Order of two Bloch levels at Γ in a hexagonal lattice with space group P3̄c1

A particle in the infinite continuum has H = −∇² + V, with

V = 1.5 C₁ − 0.8 C₂
C₁ = cos 2x + cos 2y + cos(2x − 2y)
C₂ = cos(3x − 2y + z) − cos(3x − y − z) − cos(2x − 3y + z) + cos(2x + y − z) + cos(x − 3y − z) − cos(x + 2y + z)

The coordinates are the phases bᵢ·r of the cell's reciprocal basis, so ∇² = ∂x² + ∂x∂y + ∂y² + 1.5∂z², with energies in units of ħ²b₁²/2m. Reciprocal vectors G = (h, j, l) have integer entries, and |G|² = h² + hj + j² + 1.5l².

At Bloch vector k = (0, 0, 0), sector A is odd under (x, y, z) → (−x + y, y, z + π) and (−x, −y, −z). Sector B is even under (−x + y, y, z + π), and odd under (y, x, −z + π). Bound their lowest levels, E_A and E_B, and Δ = E_B − E_A.

Bounds are rounded outwards (lower ones down, upper ones up), and each term in a sum's upper bound is rounded up. Percentages and bounds on Δ come from the printed numbers.

Term by term V ≥ −(1.5×3 + 0.8×6) = −9.3, and subdividing the cell proves V ≥ v = −4.89.

Sector A has symmetrized waves of kinetic energy 1, 1.5, 2.5, …, of which 16 are needed.

function | kinetic energy t | mean square
f₁ = sin x + sin(x − y) | 1 | 1
f₂ = cos(2x − y) sin z | 4.5 | 1/4
f₃ = sin(x − 2y + z) − sin(x + y − z) | 4.5 | 1
f₄ = sin(2x − z) − sin(2x − 2y + z) | 5.5 | 1
f₅ = sin(2y + z) | 5.5 | 1/2
f₆ = sin(3x − 2y) + sin(3x − y) | 7 | 1
f₇ = sin(x − 3y) + sin(x + 2y) | 7 | 1
f₈ = sin(2x − 3y − z) − sin(2x + y + z) | 8.5 | 1
f₉ = sin(x − 3y + z) − sin(x + 2y − z) | 8.5 | 1
f₁₀ = sin 3x + sin(3x − 3y) | 9 | 1
f₁₁ = sin(3x − z) − sin(3x − 3y + z) | 10.5 | 1
f₁₂ = sin(3y + z) | 10.5 | 1/2
f₁₃ = cos(4x − 2y) sin z | 13.5 | 1/4
f₁₄ = sin(2x − 4y − z) − sin(2x + 2y + z) | 13.5 | 1
f₁₅ = sin(4x − 3y + z) − sin(4x − y − z) | 14.5 | 1
f₁₆ = sin(3x − 4y + z) − sin(3x + y − z) | 14.5 | 1

C₁f₁ = −(1/2) f₁ + (1/2) f₆ + (1/2) f₇ + (1/2) f₁₀
C₂f₁ = −f₂ + (1/2) f₃ + (1/2) f₄ + f₅ + (1/2) f₈ + (1/2) f₉ + (1/2) f₁₁ + f₁₂ + f₁₃ + (1/2) f₁₄ + (1/2) f₁₅ − (1/2) f₁₆
Vf₁ = −0.75 f₁ + 0.8 f₂ − 0.4 f₃ − 0.4 f₄ − 0.8 f₅ + 0.75 f₆ + 0.75 f₇ − 0.4 f₈ − 0.4 f₉ + 0.75 f₁₀ − 0.4 f₁₁ − 0.8 f₁₂ − 0.8 f₁₃ − 0.4 f₁₄ − 0.4 f₁₅ + 0.4 f₁₆

So f₁ has energy θ = 1 − 0.75 = 0.25, and squared couplings (after normalization) w₂ = 0.8²/4 = 0.16, w₃ = 0.4² = 0.16, w₄ = 0.4² = 0.16, w₅ = 0.8²/2 = 0.32, w₆ = 0.75² = 0.5625, w₇ = 0.75² = 0.5625, w₈ = 0.4² = 0.16, w₉ = 0.4² = 0.16, w₁₀ = 0.75² = 0.5625, w₁₁ = 0.4² = 0.16, w₁₂ = 0.8²/2 = 0.32, w₁₃ = 0.8²/4 = 0.16, w₁₄ = 0.4² = 0.16, w₁₅ = 0.4² = 0.16 and w₁₆ = 0.4² = 0.16. Orthogonal to f₁, H ≥ t + v ≥ 1.5 − 4.89 = −3.39. By the Schur complement, any E below −3.39 with Σ w/(t + v − E) ≤ θ − E is a lower bound. At E = −3.4 the sum is 0.32/3.01 + 0.48/4.01 + 1.125/5.51 + 0.32/7.01 + 0.5625/7.51 + 0.48/9.01 + 0.32/12.01 + 0.32/13.01 ≤ 0.107 + 0.120 + 0.205 + 0.046 + 0.075 + 0.054 + 0.027 + 0.025 = 0.659, and θ − E = 3.65, so E_A ≥ −3.4. Temple's inequality gives nothing from f₁, since −3.39, the bound on the sector's second level, doesn't exceed θ. V averages 0 in f₆, so f₁ + u f₆ has energy (0.25 + 1.5 u + 7 u²)/(1 + u²), and u = −0.11 gives E_A ≤ 0.17.

Sector B starts at t = 1, 4, 4.5, …, of which seven are needed.

function | t | mean square
g₁ = sin x − sin y − sin(x − y) | 1 | 3/2
g₂ = [sin(2x − y) − sin(x − 2y) − sin(x + y)] cos z | 4.5 | 3/4
g₃ = sin(3x − 2y) − sin(3x − y) + sin(2x − 3y) − sin(2x + y) − sin(x − 3y) + sin(x + 2y) | 7 | 3
g₄ = sin(3x − 2y − z) + sin(3x − y + z) − sin(2x − 3y − z) − sin(2x + y + z) − sin(x − 3y + z) − sin(x + 2y − z) | 8.5 | 3
g₅ = sin 3x − sin 3y − sin(3x − 3y) | 9 | 3/2
g₆ = [sin(4x − 2y) − sin(2x − 4y) − sin(2x + 2y)] cos z | 13.5 | 3/4
g₇ = sin(4x − 3y + z) + sin(4x − y − z) − sin(3x − 4y + z) − sin(3x + y − z) − sin(x − 4y − z) − sin(x + 3y + z) | 14.5 | 3

C₁g₁ = −(1/2) g₁ + (1/2) g₃ + (1/2) g₅
C₂g₁ = g₂ − (1/2) g₄ + g₆ − (1/2) g₇
Vg₁ = −0.75 g₁ − 0.8 g₂ + 0.75 g₃ + 0.4 g₄ + 0.75 g₅ − 0.8 g₆ + 0.4 g₇

Here θ = 1 − 0.75 = 0.25, and w₂ = 0.8²/2 = 0.32, w₃ = 0.75²×2 = 1.125, w₄ = 0.4²×2 = 0.32, w₅ = 0.75² = 0.5625, w₆ = 0.8²/2 = 0.32 and w₇ = 0.4²×2 = 0.32. E must stay below 4 − 4.89 = −0.89. At E = −0.95 the sum is 0.32/0.56 + 1.125/3.06 + 0.32/4.56 + 0.5625/5.06 + 0.32/9.56 + 0.32/10.56 ≤ 0.572 + 0.368 + 0.071 + 0.112 + 0.034 + 0.031 = 1.188, and θ − E = 1.2, so E_B ≥ −0.95. Temple fails, as −0.89 ≤ θ. V averages 0 in g₃, so g₁ + u g₃ has energy (0.25 + 3 u + 14 u²)/(1 + 2 u²), and u = −0.11 gives E_B ≤ 0.09.

So far −1.12 ≤ Δ ≤ 3.49, which leaves the order open. Now let P project on a sector's n functions of least kinetic energy, listed above or not. Ritz's upper bound ignores the rest. Schur's lower bound keeps the couplings to them, but lowers V to −4.89 among them. Aronszajn's lowers W = V + 4.89 ≥ 0 to WP(PWP)⁻¹PW, and also bounds the second level, which Temple's inequality needs.

sector | n | Ritz (upper) | Schur | Aronszajn | Temple | (upper − best lower)/splitting | time
A | 1 | 0.25 | −3.40 | −3.40 | no bound | 2042% | 4 ms
A | 6 | 0.25 | −2.08 | −1.91 | no bound | 1209% | 5 ms
A | 16 | 0.08 | −0.67 | −0.55 | −21.89 | 353% | 7 ms
A | 37 | −0.18 | −0.30 | −0.29 | −1.64 | 62% | 11 ms
A | 88 | −0.2560 | −0.2619 | −0.2616 | −0.3944 | 3.1% | 29 ms
A | 194 | −0.26048 | −0.26075 | −0.26074 | −0.27081 | 0.15% | 0.1 s
B | 1 | 0.25 | −0.95 | −0.90 | no bound | 643% | 4 ms
B | 3 | 0.18 | −0.49 | −0.40 | −2.59 | 325% | 4 ms
B | 7 | 0.03 | −0.18 | −0.16 | −0.57 | 106% | 4 ms
B | 16 | −0.028 | −0.110 | −0.106 | −0.372 | 44% | 5 ms
B | 36 | −0.0808 | −0.0822 | −0.0821 | −0.0944 | 0.73% | 8 ms
B | 80 | −0.081856 | −0.081899 | −0.081899 | −0.082573 | 0.024% | 17 ms
B | 178 | −0.08189389 | −0.08189408 | −0.08189408 | −0.08189892 | 0.00011% | 60 ms

Hence 0.17858592 ≤ Δ ≤ 0.17884611, and A is lower. The table's percentages take the splitting as 0.178716015. Among all the levels at this k (uncertified), E_A is shared by bands 2 and 3 and E_B is band 4.

First-order perturbation theory gives Δ = 0, missing the splitting. Second order gives 0.25 − 0.32/3.5 − 0.48/4.5 − 1.125/6 − 0.32/7.5 − 0.5625/8 − 0.48/9.5 − 0.32/12.5 − 0.32/13.5 ≈ −0.348 for A, which is provably too low, by about 49% of |Δ|. For B it gives 0.25 − 0.32/3.5 − 1.125/6 − 0.32/7.5 − 0.5625/8 − 0.32/12.5 − 0.32/13.5 ≈ −0.191, which is provably too low, by about 61% of |Δ|.

Against E_A ≈ −0.261, at n = 16 the Ritz value, 0.077, is 0.338 too high and the Schur bound, −0.661, is 0.400 too low. The omitted part of the state has mean kinetic energy 9.0 and mean potential −0.1 (uncertified), where the bound assumes −4.89. Giving every omitted function the least of their kinetic energies, 7, makes the Schur bound −1.002, which multiplies its error by 1.9. Using the floor −9.3 instead makes the Schur bound −2.890, which multiplies its error by 6.6.